Free energy of the Blume–Emery–Griffiths model on the stacked checkerboard lattice

The infinite stacked checkerboard lattice has sites A and B in each cell (x,y,z). The bonds are A–A(1,0,0), A–A(0,0,1), A–B, A–B(1,0,0), A–B(0,−1,0), A–B(1,−1,0), B–B(0,1,0), B–B(0,0,1) and their translates, where a bare letter means cell 0. Each site has a spin σ = +1, 0 or −1. The Boltzmann weight has a factor (8/7)^(σᵢσⱼ) · (4/3)^(σᵢ²σⱼ²) for each bond and 5^(σᵢ²) for each site. Z sums these weights on a box of N sites with free boundaries. Bound p = lim (ln Z)/N, which is −βf per site.

Bounds are rounded outwards (lower ones down, upper ones up). Gaps and percentages come from the printed numbers.

Give the states +, 0, − independent probabilities (65/94, 1/94, 14/47) on every site. By Gibbs–Bogoliubov, p is at least any state's entropy plus its mean log weight, here 0.6642 + 0.6197 ln(8/7) + 3.9153 ln(4/3) + (93/94) ln 5, so p ≥ 3.4656.

Order the sites by z, then y, then x, then letter, and write the weight as a product of one factor W per site, which depends on that site and on a few earlier ones, its shield. Summing over the last site turns its W into a number R(shield), and so on backwards, so each site multiplies Z by between min R and max R. Moving a positive factor from some sites in one W to their translates in another leaves p unchanged, and can make R more even. Each site is numbered 0, and its shield 1, 2, … is the first k of its list.
A: A(−1,0,0), B(1,−1,0), B(0,−1,0), A(0,0,−1), B(2,−1,0), B(1,0,−1), A(1,0,−1), B(0,0,−1), A(0,1,−1)
B: A, A(−1,0,0), B(0,−1,0), B(0,0,−1), B(−1,0,0), B(0,1,−1), A(0,1,−1), A(−1,1,−1), B(1,−1,0)
Shield states are listed up to reversing all spins.

With nothing moved, only the sites that interact with site 0 matter.
A: W = (8/7)^(σ₀σ₁ + σ₀σ₂ + σ₀σ₃ + σ₀σ₄) · (4/3)^(σ₀²σ₁² + σ₀²σ₂² + σ₀²σ₃² + σ₀²σ₄²) · 5^(σ₀²). The 41 sums run from R(0000) = 2×5.00 + 1 = 11.00 to R(++++) = 26.96 + 1 + 9.26 = 37.22.
B: W = (8/7)^(σ₀σ₁ + σ₀σ₂ + σ₀σ₃ + σ₀σ₄) · (4/3)^(σ₀²σ₁² + σ₀²σ₂² + σ₀²σ₃² + σ₀²σ₄²) · 5^(σ₀²). The 41 sums run from R(0000) = 2×5.00 + 1 = 11.00 to R(++++) = 26.96 + 1 + 9.26 = 37.22.
Hence, rounding outwards, 11.00 × 11.00 ≤ e^(2p) ≤ 37.23 × 37.23, and 2.397 ≤ p ≤ 3.618.

At k = 4, move factors from 1 of A to 0 of A; 4 of A to 0 of A; 2 of A to 0 of B; 1 of B to 0 of A; 2 of B to 0 of A and 3 of B to 0 of B.
A: W = (8/7)^(σ₀σ₁ + σ₀σ₂ + σ₀σ₃ + σ₀σ₄) · (4/3)^(4σ₀² + σ₀²σ₁² + σ₀²σ₂² + σ₀²σ₃² + σ₀²σ₄² − σ₁² − σ₂² − σ₄²) · 5^(σ₀²). The 41 sums run from R(+00−) = 2×15.802 + 0.563 ≈ 32.17 to R(++++) = 35.944 + 0.422 + 12.351 ≈ 48.72.
B: W = (8/7)^(σ₀σ₁ + σ₀σ₂ + σ₀σ₃ + σ₀σ₄) · (4/3)^(2σ₀² + σ₀²σ₁² + σ₀²σ₂² + σ₀²σ₃² + σ₀²σ₄² − σ₁² − σ₂² − σ₃²) · 5^(σ₀²). The 41 sums run from R(+0−0) = 2×8.89 + 0.56 = 18.34 to R(++++) = 20.22 + 0.42 + 6.95 = 27.59.
Hence, rounding outwards, 32.16 × 18.34 ≤ e^(2p) ≤ 48.72 × 27.59, and 3.189 ≤ p ≤ 3.602.

Next, arbitrary moved factors are optimized for each side separately, the lower one by a local search. The upper bound is then the Markov entropy decomposition, which replaces the entropy per site by that of a site given its shield. Gaps are relative to Δ = p − 2.6830, the gain over uniformly random states, which is 0.825 at the midpoint of the best bounds.
k | shield states | p ≥ | p ≤ | gap/Δ | time
4 | 82 | 3.473 | 3.564 | 11% | 0.5 s
5 | 244 | 3.475 | 3.547 | 8.7% | 0.7 s
6 | 730 | 3.479 | 3.542 | 7.6% | 2 s
7 | 2,188 | 3.484 | 3.537 | 6.4% | 4 s
8 | 6,562 | 3.493 | 3.523 | 3.6% | 10 s
9 | 19,684 | 3.493 | 3.522 | 3.5% | 19 s

Adding B(0,0,−1) for A and A(−1,1,−1) for B at k = 8 divides the gap by 1.8, while adding A(0,1,−1) for A and B(1,−1,0) for B at k = 9 removes 3.3% of it. The Bethe approximation, 3.4983, is not excluded by the bounds. At k = 5, the upper bound is 3.618 with nothing moved, 3.598 with one-site factors and 3.547 with pairs, as with all factors.

The local distribution that attains the k = 9 upper bound has, uncertified, ⟨σᵢσⱼ⟩ = 0.287, ⟨σᵢ²σⱼ²⟩ = 0.983 and ⟨σᵢ²⟩ = 0.991, against 0.155, 0.979 and 0.989 in the product state.